Bounding an observable with 2-RDM conditions: one C≡N bond and one lone pair of cyanoacetylene with its C2–C3 bond stretched to 1.55 Å

Cyanoacetylene (C₃HN, SMILES C#CC#N, with its heavy atoms numbered from the left), with its C2–C3 bond stretched from 1.37 to 1.55 Å. It lies along z. Bond lengths in Å: C3–N 1.15. We keep 8 electrons in 7 localized RHF/6-31G orbitals, and freeze the other 18. Filled in the mean field: 1 = σ(C3–N), 2 = sp(N), 3 = πx(C3–N), 4 = πy(C3–N). Empty: 5 = πx*(C3–N), 6 = πy*(C3–N), 7 = σ*(C3–N).

H = Σ h_pq E_pq + ½ Σ (pq|rs)(E_pq E_rs − δ_qr E_ps), where E_pq = a_p†a_q + b_p†b_q, and a and b annihilate up and down electrons. Our bounds are for this finite model, defined by these rounded integrals, with h_pq = h_qp, (pq|rs) = (qp|rs) = (rs|pq) and all others zero. Repulsion integrals under 6 were replaced by their mean field. All energies are in millihartree.
h11 = −5315, h22 = −4250, h33 = −3986, h44 = −3986, h55 = −3660, h66 = −3660, h77 = −3514, h12 = −105, h17 = 405, h27 = 107, h35 = 463, h46 = 463
(11|11) = 853, (11|22) = 510, (11|33) = 590, (11|44) = 590, (11|55) = 585, (11|66) = 585, (11|77) = 765, (22|22) = 768, (22|33) = 482, (22|44) = 482, (22|55) = 503, (22|66) = 503, (22|77) = 533, (33|33) = 519, (33|44) = 478, (33|55) = 527, (33|66) = 488, (33|77) = 568, (44|44) = 519, (44|55) = 488, (44|66) = 527, (44|77) = 568, (55|55) = 557, (55|66) = 514, (55|77) = 586, (66|66) = 557, (66|77) = 586, (77|77) = 740
(12|12) = 18, (13|13) = 80, (14|14) = 80, (15|15) = 32, (16|16) = 32, (17|17) = 154, (23|23) = 43, (24|24) = 43, (25|25) = 58, (26|26) = 58, (27|27) = 35, (34|34) = 21, (35|35) = 160, (36|36) = 16, (37|37) = 34, (45|45) = 16, (46|46) = 160, (47|47) = 34, (56|56) = 22, (57|57) = 50, (67|67) = 50
(11|12) = −37, (11|17) = −55, (11|27) = −54, (11|35) = −35, (11|46) = −35, (22|12) = 25, (22|17) = −116, (22|27) = 57, (22|35) = −174, (22|46) = −174, (33|17) = −30, (33|27) = −29, (33|35) = −33, (33|46) = −29, (44|17) = −30, (44|27) = −29, (44|35) = −29, (44|46) = −33, (55|12) = −6, (55|17) = −25, (55|27) = −27, (55|35) = −23, (55|46) = −21, (66|12) = −6, (66|17) = −25, (66|27) = −27, (66|35) = −21, (66|46) = −23, (77|12) = −28, (77|17) = −53, (77|27) = −38, (77|35) = −34, (77|46) = −34
(12|17) = −28, (12|35) = −34, (12|46) = −34, (13|23) = 23, (13|25) = −41, (13|57) = 58, (14|24) = 23, (14|26) = −41, (14|67) = 58, (15|23) = −22, (15|25) = 15, (15|37) = 32, (16|24) = −22, (16|26) = 15, (16|47) = 32, (17|27) = −26, (17|35) = 119, (17|46) = 119, (23|25) = −47, (23|37) = −15, (23|57) = 13, (24|26) = −47, (24|47) = −15, (24|67) = 13, (25|37) = 6, (25|57) = −27, (26|47) = 6, (26|67) = −27, (27|35) = −29, (27|46) = −29, (34|56) = 19, (35|46) = 128, (36|45) = 16

We want two-sided bounds on A = n5 + n6 + n7, the number of electrons excited into πx*(C3–N), πy*(C3–N) and σ*(C3–N), in the lowest singlet. Which conditions matter for it? The variational 2-RDM (two-electron reduced density matrix) lower bound, or bootstrap, is a semidefinite program. Its unknowns are the one- and two-body moments (expectation values), and it minimizes ⟨H⟩ under conditions that the true state meets. The moments that it finds, the minimizer, need not be those of any state. They can be taken real, and averaged over spin rotations and the changes of orbitals' signs that leave H unchanged. We start with the sum rules ⟨N⟩ = 8, ⟨E_pq N⟩ = 8⟨E_pq⟩ and ⟨S²⟩ = 0, and with ⟨O†O⟩ ≥ 0 for every O that removes two electrons (the P condition), adds two (Q) or moves one (G). To bound A, we minimize ⟨A⟩ or ⟨−A⟩ instead, with the ceiling ⟨H⟩ ≤ −20577.72, which is just above the energy of the trial state. At each step we try further conditions, going on to larger ones, up to a limit, if none gains much. We shortlist them by their results, and from that list keep the cheapest that narrows the range at least three quarters as much as the best. Tables also give the gain in the energy bound.

For orbital 1, say, α1 = a1†a1, β1 = b1†b1, α1′ = 1 − α1, n1 = E11, m1 = 2 − n1, S1 is its spin, and z1, s1 and d1 project on zero, single and double occupation. A configuration lists the number of electrons in each orbital. We compare with a trial state, here the lowest singlet eigenvector, at −20577.722. Its main configurations, with their weights rounded down, are 2222000 93.0%, 2211110 1.9%, 2202200 1.5%, 2220020 1.5%, 1212101 0.43%, 1221011 0.43%. Numbers are computed in floating point unless they are called proved. Proved bounds are rounded outwards. Unproved energies and gains can be off by 1 in their last digit, as we round them so that they add up. Working uses the printed numbers, an expectation value given without working uses the unrounded moments, and a 0 may be a small number rounded.

The trial state has ⟨A⟩ = 0.1450. Adding λA to H, made Hermitian, would change its energy by λ⟨A⟩ − ½χλ² to second order, with χ = 0.428 per hartree. So actual states with a small extra energy g can shift ⟨A⟩ by about √(2χg). P, Q and G bound the energy by −20584.382, which is g = 6.662 below the ceiling, and that suggests a range of ±0.0755. Diagonalizing H + λA for all λ shows that actual singlet states within that g shift it by −0.0643 and +0.0876 at most.

Step 1. The range is 0.0923 to 0.2569, a width of 0.1646. We always look at the end that is further from the trial state's value. Here that is the upper end, the minimizer of ⟨−A⟩. We show a few of the moments, rounded, in units of 10⁻⁴. We mostly pick ones that differ a lot from the trial state's, or that A or a test below depends on.
moment | meaning | trial state | minimizer
n5 | electrons in πx*(C3–N) | 648 | 1183
n6 | electrons in πy*(C3–N) | 648 | 1183
n7 | electrons in σ*(C3–N) | 154 | 204
z2 | sp(N) empty | 34 | 80
m1n7 | holes in σ(C3–N) times electrons in σ*(C3–N) | 165 | 263
S1·S5 | spin correlation of σ(C3–N) and πx*(C3–N) | 12 | 31
E53E64 | electrons from πx(C3–N) to πx*(C3–N) and from πy(C3–N) to πy*(C3–N) | −2651 | −3391
Against the trial state, the minimizer changes the terms of H that move no electrons by +56.83. Among the others, it saves most on moving two electrons from πx(C3–N) and πy(C3–N) to πx*(C3–N) and πy*(C3–N) (−20.12), then a pair from πx(C3–N) to πx*(C3–N) (−15.74), then a pair from πy(C3–N) to πy*(C3–N) (−15.74).
With K = n5 + n6 + n7 electrons excited, ⟨K(K − 1)⟩/⟨K⟩ would be 1 for double excitations alone. It is 1.14 in the trial state and 1.38 in the minimizer, whose excitations come in larger bunches.

To find the numbered tests, we scan thousands of simple inequalities at the minimizer, and pick a few that it breaks, favouring short ones with a large estimated gain.

(1) An odd number of electrons in σ(C3–N) leaves a net spin. With Y = m1 − 2 n7 + 1 and T = S1 + 2 S2, Y + 2Tz is odd, so its square is at least 1, and averaging over rotations gives 3Y² + 4T² ≥ 3.
⟨Y²⟩ = ⟨1 + 3 m1 + 2 z1 + 8 d7 − 4 m1n7⟩ = 10000 + 3(174) + 2(46) + 8(42) − 4(263) = 9898
⟨T²⟩ = ⟨¾ s1 + 3 s2 + 4 S1·S2⟩ = ¾(82) + 3(13) + 4(−16) = 36.5
⟨3Y² + 4T² − 3⟩ = 3(9898) + 4(36.5) − 30000 = −160, which is impossible. The trial state gives 340.

Erdahl's T1 condition is ⟨O†O + OO†⟩ ≥ 0 for any sum O of products of three annihilators. The three-body terms cancel.
(2) This tests the amplitude for moving a pair from πx*(C3–N) to σ*(C3–N) with the T1 operators u = a1a7b7, v = a1a5b5 and w = a1a6b6, writing (u,v) for ⟨u†v + vu†⟩.
(u,u) = ⟨α1α7β7 + α1′α7′β7′⟩ = ⟨½ m1 + d7 − ½ m1n7⟩ = ½(174) + 42 − ½(263) = −2.5, which is already impossible
(v,v) = ⟨α1α5β5 + α1′α5′β5′⟩ = ⟨½ m1 + d5 − ½ m1n5⟩ = ½(174) + 426 − ½(157) = 434.5
(w,w) = ⟨α1α6β6 + α1′α6′β6′⟩ = ⟨½ m1 + d6 − ½ m1n6⟩ = ½(174) + 426 − ½(157) = 434.5
(u,v) = ⟨a7†b7†b5a5⟩ = ⟨½ E75²⟩ = ½(110) = 55
(u,w) = ⟨a7†b7†b6a6⟩ = ⟨½ E76²⟩ = ½(110) = 55
(v,w) = ⟨a6†b6†b5a5⟩ = ⟨½ E65²⟩ = ½(25) = 12.5
For O = 10u − v − w, (O,O) = 100(−2.5) + 434.5 + 434.5 − 20(55) − 20(55) + 2(12.5) = −1556, which is impossible. The trial state gives 279.

(3) The spin of πx*(C3–N) can couple to σ(C3–N) only while that holds one electron, and S1·S5 is −¾ in a singlet and ¼ in a triplet. So S1·S5 ≤ ¼ s1.
⟨¼ s1 − S1·S5⟩ = ¼(82) − 31 = −10.5, which is impossible. The trial state gives 12.5.

T2 is like T1, but for products of a creator followed by two annihilators. Braces limit O to some orbitals. Three sets in braces give the orbitals for each of O's three factors. Doublet or quartet limits O to that spin. We can ask that a few orbitals have a positive reduced density matrix, with only the electron numbers and spins that the other orbitals can complete. Its higher moments are new unknowns, shared with any other condition on those orbitals. The Brillouin conditions are ⟨[H, E_pq]⟩ = 0, which holds in any eigenstate.
A condition's cost is its number of Lagrange multipliers: one for an equation or inequality, and r(r + 1)/2 for each spin block with r rows, which makes 3724 for P, Q and G.
To search for good orbitals for a type of condition, we estimate the gains of many choices for the end that we look at, solve with up to three of the most promising, and list the best for that end. Other candidates may just take the orbitals of a numbered test. In all we solve with 28 conditions, and list 10. From a long list like this one we also drop some at random, but never the best of all for that end.
condition | cost | energy gain | least ⟨A⟩ | greatest ⟨A⟩ | width
(3) alone | 1 | 0.002 | 0.0923 | 0.2568 | 0.1645
(2) alone | 1 | 0.137 | 0.0926 | 0.2556 | 0.1630
Brillouin conditions | 21 | 0.000 | 0.0923 | 0.2569 | 0.1646
(3) for every choice of orbitals | 42 | 0.026 | 0.0924 | 0.2564 | 0.1640
density matrix of {1,2,7} | 105 | 0.807 | 0.0948 | 0.2484 | 0.1536
(1) for every choice of orbitals | 210 | 0.009 | 0.0923 | 0.2568 | 0.1645
T1 on {1,5,6,7} | 220 | 0.142 | 0.0926 | 0.2554 | 0.1628
T1 on {1,2,4,6,7} | 875 | 0.518 | 0.0937 | 0.2509 | 0.1572
density matrix of {1,2,4,7} | 902 | 0.971 | 0.0953 | 0.2467 | 0.1514
quartet T2 on {1,3,4,6}†{1,4,5,6,7}{3,4,5,6,7} | 1830 | 0.626 | 0.0936 | 0.2467 | 0.1531
The Brillouin conditions close 0% of the energy gap, and 0% of the range. We keep the density matrix of {1,2,7}.

Step 2. We look at the upper end, the minimizer of ⟨−A⟩.
moment | meaning | trial state | minimizer
d5 | πx*(C3–N) doubly occupied | 197 | 414
n5 | electrons in πx*(C3–N) | 648 | 1141
n6 | electrons in πy*(C3–N) | 648 | 1141
n7 | electrons in σ*(C3–N) | 154 | 202
m4n6 | holes in πy(C3–N) times electrons in πy*(C3–N) | 964 | 1844

(4) The spin of πy(C3–N) can couple to πx*(C3–N) only while that holds one electron. So S4·S5 ≤ ¼ s5.
⟨¼ s5 − S4·S5⟩ = ¼(314) − 97 = −18.5, which is impossible. The trial state gives 17.

(5) This tests the amplitude for moving two electrons from πy(C3–N) and πy*(C3–N) to σ(C3–N) and σ*(C3–N) with the T2 operators u = E36a4 and v = E37a1.
(u,u) = ⟨m4 − ½ m3m4 + ½ m3n6 − ½ m4n6 − 2 S3·S6⟩ = 1073 − ½(485) + ½(462) − ½(1844) − 2(97) = −54.5, which is already impossible
(v,v) = ⟨m1 − ½ m1m3 − ½ m1n7 + ½ m3n7 − 2 S3·S7⟩ = 172 − ½(88) − ½(258) + ½(100) − 2(13) = 23
(u,v) = ⟨½ E14E76⟩ = ½(−51) = −25.5
For O = 2u + v, (O,O) = 4(−54.5) + 23 + 4(−25.5) = −297, which is impossible. The trial state gives 170.

T2′ extends T2 by letting each of its two squares add its own single annihilators, on any of the same orbitals, to O.
We solve with 25 conditions, and list 10.
condition | cost | energy gain | least ⟨A⟩ | greatest ⟨A⟩ | width
(5) alone | 1 | 0.012 | 0.0948 | 0.2478 | 0.1530
(4) alone | 1 | 0.000 | 0.0948 | 0.2483 | 0.1535
(5) with any coefficients | 3 | 0.013 | 0.0948 | 0.2477 | 0.1529
Brillouin conditions | 21 | 0.000 | 0.0948 | 0.2484 | 0.1536
(4) for every choice of orbitals | 42 | 0.000 | 0.0948 | 0.2479 | 0.1531
T2′ on {1,4,5} | 606 | 0.009 | 0.0948 | 0.2478 | 0.1530
density matrix of {3,4,5,6} | 902 | 0.229 | 0.0954 | 0.2415 | 0.1461
density matrices of {2,4,6,7} and {3,4,5,6} | 1804 | 0.415 | 0.0961 | 0.2400 | 0.1439
T2 on {1,3,4,6}†{1,3,5,6}{1,3,4,5,6} | 5476 | 0.288 | 0.0952 | 0.2416 | 0.1464
all of T1 | 6958 | 2.155 | 0.1027 | 0.2213 | 0.1186
We keep all of T1.

In one more step we solve with 19 conditions, but the one that we would keep narrows the range by only 6%. We stop without it.

For comparison, we add whole conditions to P, Q and G in place of ours.
condition | cost | energy gap | width | width with the Brillouin conditions too
all of T1 | 6958 | 3.959 | 0.1229 | 0.1229
all of T2′ | 74781 | 0.806 | 0.0537 | 0.0537

For the conditions that we kept, the Lagrange multipliers write A and −A as constants plus terms with nonnegative expectation values (sum-of-squares certificates, too long to print). Rounding them and the trial state, checking in exact arithmetic and rounding the result outwards proves 0.1026 ≤ ⟨A⟩ ≤ 0.2214.